The Lipkin–Meshkov–Glick model with 8 fermions: bounds from sums of squares

Eight fermions occupy two 8-fold levels a distance 3 apart, in the multiplet of largest quasi-spin. They have the pair-scattering term −(S₊² + S₋²)/2 and an exchange term 0.5 (S_x² + S_y²). On the 9 states of S = 4, with [S_x, S_y] = iS_z,
H = −0.5 S_x² + 1.5 S_y² + 3 S_z.
Bound the lowest eigenvalue E.

Bounds are rounded outwards (lower ones down, upper ones up). Gaps and percentages come from the printed numbers, unless stated otherwise.

A coherent state along the unit vector n has ⟨S_x²⟩ = 14 n_x² + 2, so ⟨H⟩ = −7 n_x² + 21 n_y² + 12 n_z + 2. At n = (0.52, 0, −√0.7296), E ≤ −10.14. At the unrounded minimum the curvatures of ⟨H⟩/S are 0.9286 and 14.00, so harmonic fluctuations would lower its −10.143 by (√14.00 − √0.9286)²/4, to −12.072 (uncertified). With m the projection on the unrounded best n, the states m = 3 and 2 lie 7.46 and 13.5 above m = 4, and |⟨4|H|2⟩| ≈ 4.94. Mixing m ≥ 2 gives E ≤ −11.762 and m ≥ 0 gives E ≤ −12.290.

Berezin–Lieb. H is an integral over coherent-state projectors, which resolve the identity, of a function found by S_x → 5 n_x and S_x² → 5·5.5 n_x² − 2.5. So E is at least that function's minimum on the sphere. The function is −13.75 n_x² + 41.25 n_y² + 15 n_z − 2.5. Adding 13.75 (n² − 1) and completing squares, E ≥ −2.5 − 13.75 − 7.5²/13.75 ≥ −20.35.

Real squares. Adding 0.5 times the Casimir S_x² + S_y² + S_z² = 20 gives H + 10 = 2 S_y² + 0.5 S_z² + 3 S_z. Completing each square, E ≥ −10 − 1.5²/0.5 ≥ −14.50. Equality would need the sharp values S_y = 0 and S_z = −3, against ΔS_x ΔS_y ≥ |⟨S_z⟩|/2 = 1.5.

Complex squares are positive too, and bring in the commutators:
A = 0.02 S_x − 0.2 iS_y, A†A = 0.0004 S_x² + 0.04 S_y² + 0.004 S_z,
B = 0.52 S_z + 1.4, B†B = 0.2704 S_z² + 1.456 S_z + 1.96.
With 0.52 times the Casimir,
H + 10.4 = 0.02 S_x² + 2.02 S_y² + 0.52 S_z² + 3 S_z = A†A/0.02 + B†B/0.52 + r S_y² − 1.4²/0.52,
where r = 2.02 − 0.2²/0.02 ≈ 0.020 > 0. So E ≥ −10.4 − 1.4²/0.52 ≥ −14.17.

Diagonalization gives E ≤ −12.77171, which is about 2.63 below the best coherent state's −10.143. Gaps are shares of that 2.63. The ground state's unrounded moments give ⟨A†A/0.02⟩ ≈ 0.41, ⟨B†B/0.52⟩ ≈ 0.98 and ⟨r S_y²⟩ ≈ 0.0094. The harmonic estimate is too high by 27%. The best sums of squares of polynomials of degree d in the spin give these bounds, beside the (uncertified) moments of their dual solutions. Each row has its own certificate, which isn't printed, so d = 1 can beat the rounded squares above.
d | operators | E ≥ | gap | ⟨S_x²⟩ | ⟨S_y²⟩ | ⟨S_z²⟩ | ⟨S_z⟩ | time
1 | 4 | −14.16558 | 53% | 12.73 | 0.14 | 7.13 | −2.67 | 30 ms
2 | 9 | −12.77670 | 0.19% | 6.87 | 0.47 | 12.67 | −3.35 | 70 ms
3 | 16 | −12.77179 | 0.0030% | 6.83 | 0.47 | 12.69 | −3.35 | 0.2 s
exact | – | −12.77172 | – | 6.83 | 0.47 | 12.69 | −3.35 | –

For other spins, with the linear terms multiplied by S/4, the energy, that scale and each method's gap are below. The row S = 4 uses the figures above, and the others unrounded ones.
S | E ≤ | scale | Berezin–Lieb | real squares | d = 1 | d = 2
2 | −3.13 | 1.13 | 404% | 87% | 69% | ≤0.01%
4 | −12.77 | 2.63 | 288% | 66% | 53% | 0.19%
8 | −50.71 | 5.51 | 246% | 60% | 51% | 0.35%
16 | −200.60 | 10.3 | 259% | 72% | 67% | 1.6%